A two-dimensional exciton with Rashba coupling in both bands

In effective atomic units, H = ½p² + 0.25(σ_xp_y − σ_yp_x) − 0.2(τ_xp_y − τ_yp_x) − 1/r describes the relative motion at zero total momentum, with Pauli matrices σ and τ for the two carriers and no exchange. Enclose E, the lowest level with J_z = L_z + (σ_z + τ_z)/2 = 0 and odd parity under x → −x combined with σ_xτ_x, in the 2D continuum.

Bounds, including intermediate ones, are rounded outwards (lower ones down, upper ones up), and each ε up to which W ≥ 0 is proved is rounded down. Gaps and percentages come from the printed numbers.

The mirror parity makes the two helicities opposite, so the couplings subtract. Without the attraction, H₀ has in this sector the lowest band ½p² − √((0.45p_y)² + (0.45p_x)²). Its minimum is at |p| = 0.45, where the energy is E₀ = −0.45²/2 = −0.10125. Below, a label (m, spin) stands for its normalized projection on the mirror sector, so that m = 0 with ↑↓ has the spinor (|↑↓⟩ − |↓↑⟩)/√2.

Absorbing the coupling into a matrix gauge field costs at most (0.2025 + 0.2025)/2, so the diamagnetic inequality gives E ≥ −2 − 0.2025 = −2.2025. Giving 0.405p² to the attraction puts its lowest level in this sector, n = 1/2, at −2/0.81. Then the band of H₀ − 0.405p² starts at −0.45²/0.38 = −81/152. Together, E ≥ −3.003. From above, the trial function e^(−λr) with n, m, spin = 1/2, 0, ↑↓ has ⟨H⟩ = 0.5λ² − 2λ, and λ = 2 gives E ≤ −2.

To prove E ≥ ε, show that H − ε has no negative eigenvalue. For a share t of the kinetic energy, write H − ε = [t(p² + λ²)/2 − 1/r] + W. The bracket is diagonal in the Sturmians, which are Coulomb functions with the common exponent λ and ⟨1/r⟩ = 1. Its entries are tλn − 1, with n = radial nodes + |m| + ½, so only the first few are negative. If W ≥ 0, then W ≥ WP(PWP)⁻¹PW for any projector P (Aronszajn), and with P on a few Sturmians that leaves a finite matrix. For one function φ, with w = ⟨s, Wφ⟩ on each Sturmian s, the determinant changes sign, so that one negative eigenvalue is lifted, if ⟨φ, Wφ⟩ + Σw²/(tλn − 1) < 0. Sturmians left out of a table have w = 0.

Take t = 0.749, λ = 2.2 and ε = −2.218. Then the band of H₀ − 0.3745p² starts at −0.45²/0.502 ≥ −0.40339. That is at least ε + tλ²/2 = −0.40542, so W ≥ 0. For the single Sturmian φ with n, m, spin = 1/2, 0, ↑↓,
  Wφ = [0.2761/r − 0.202 + 0.25(σ_xp_y − σ_yp_x) − 0.2(τ_xp_y − τ_yp_x)]φ.
The table has each operator's element between s and φ at λ = 1. By scaling, w is their sum with the weights −0.202/2.2 ≈ −0.091818, 0.25 and −0.2, plus 0.2761 for s = φ.
s (n, m, spin) | overlap | σ_xp_y − σ_yp_x | τ_xp_y − τ_yp_x | w | tλn − 1 | w²/(tλn − 1)
1/2, 0, ↑↓ | 1/2 | 0 | 0 | 0.23019 | −0.1761 | −0.30089
3/2, 0, ↑↓ | −1/2 | 0 | 0 | 0.045909 | 1.4717 | 0.00143
3/2, 1, ↓↓ | 0 | √2/2 | −√2/2 | 0.31820 | 1.4717 | 0.068799
The last column and ⟨φ, Wφ⟩ = 0.23019 add up to −4.7e-4 < 0. That lifts the bracket's only negative entry, so E ≥ −2.218.

A mixture φ = Σ c·s does better, at t = 0.81, λ = 2 and ε = −2.2. Then the band of H₀ − 0.405p² starts at −0.45²/0.38 = −81/152. That covers ε + tλ²/2 = −0.58. With ⟨X⟩ for ⟨s, Xφ⟩ at λ = 2,
  w = ⟨s, Wφ⟩ = 0.38·n·c + 0.2⟨1⟩ + 0.25⟨σ_xp_y − σ_yp_x⟩ − 0.2⟨τ_xp_y − τ_yp_x⟩.
s (n, m, spin) | c | ⟨1⟩ | ⟨σ_xp_y − σ_yp_x⟩ | ⟨τ_xp_y − τ_yp_x⟩ | w | tλn − 1 | w²/(tλn − 1)
1/2, 0, ↑↓ | 8 | 2.0000 | −0.70711 | 0.70711 | 1.6018 | −0.19 | −13.504
3/2, 0, ↑↓ | 0 | −2.0000 | 0 | 0 | −0.40000 | 1.43 | 0.11189
3/2, 1, ↓↓ | −1 | −0.75000 | 5.6569 | −5.6569 | 1.8256 | 1.43 | 2.3306
5/2, 0, ↑↓ | 0 | 0 | 0.70711 | −0.70711 | 0.31820 | 3.05 | 0.0332
5/2, 1, ↓↓ | 0 | 0.43301 | 0 | 0 | 0.086602 | 3.05 | 0.00246
Here Σ cw = 10.99 and the last column sums to −11.03. Their total is negative, so E ≥ −2.2.

Now P takes all Sturmians with n ≤ N. The upper bound is Rayleigh–Ritz's in the same shells, with its own λ, and both are checked in interval arithmetic.
N | functions | λ | t | lower | upper | gap/binding | seconds, given λ
1/2 | 1 | 2.1 | 0.787 | −2.216 | −2.00 | 0.10 | 0.008
3/2 | 3 | 2.1 | 0.78 | −2.19610 | −2.1935 | 0.0012 | 0.007
5/2 | 5 | 2.1 | 0.783 | −2.1957085 | −2.195653 | 2.6e-5 | 0.009
9/2 | 9 | 2.1 | 0.78 | −2.195702927 | −2.195702915 | 5.7e-9 | 0.007
The binding energy obeys 2.094452915 ≤ E₀ − E ≤ 2.094452927, and relative gaps use its lower end. The earlier lower bounds fall short of the best upper one by 0.32% (diamagnetic inequality), 39% (shared kinetic energy), 1.1% (one-function projection) and 0.21% (mixture).

Perturbation theory from −2 adds −0.2025 (|m| = 1) at second order. Its total, −2.20250, is below the best lower bound by 0.32% of the binding energy.

At N = 5/2 and λ = 2.1, a small t leaves more Sturmians with tλn < 1, and a large t makes W ≥ 0 fail sooner:
t | 1/(tλ) | W ≥ 0 is proved up to ε = | lower
0.08 | 5.95 | −0.287 | none found
0.2 | 2.38 | −0.568 | −2.19630
0.4 | 1.19 | −1.051 | −2.19581
0.783 | 0.608 | −2.194 | −2.1957085
0.89 | 0.535 | −2.883 | −2.884

The best Ritz function's moments (uncertified), with the first trial's in brackets, are ⟨1/r⟩ ≈ 4.01 (4.00), ⟨r⟩ ≈ 0.497 (0.500), ⟨σ_xp_y − σ_yp_x⟩ ≈ −0.843 (0), ⟨τ_xp_y − τ_yp_x⟩ ≈ 0.843 (0) and ⟨σ·τ⟩ ≈ −2.75 (−3.00). The weights of abs(m) = 0 and 1 are 0.9367 and 0.0633.

Other levels, bounded the same way:
sector | level | lower | upper | level − E ≥ | ≤
J_z = 0, even mirror parity | 1 | −2.0025 | −2.0024 | 0.1932 | 0.1934
J_z = 1 | 1 | −2.1042 | −2.1041 | 0.0915 | 0.0917
J_z = 2 | 1 | −0.4067 | −0.4066 | 1.7890 | 1.7892

Varying a factor on the coupling:
factor | E₀ | binding at least | at most
0.3 | −0.009113 | 2.0090 | 2.0091
0.7 | −0.04961 | 2.0478 | 2.0479
1 | −0.10125 | 2.0944 | 2.0945
1.4 | −0.1985 | 2.1748 | 2.1749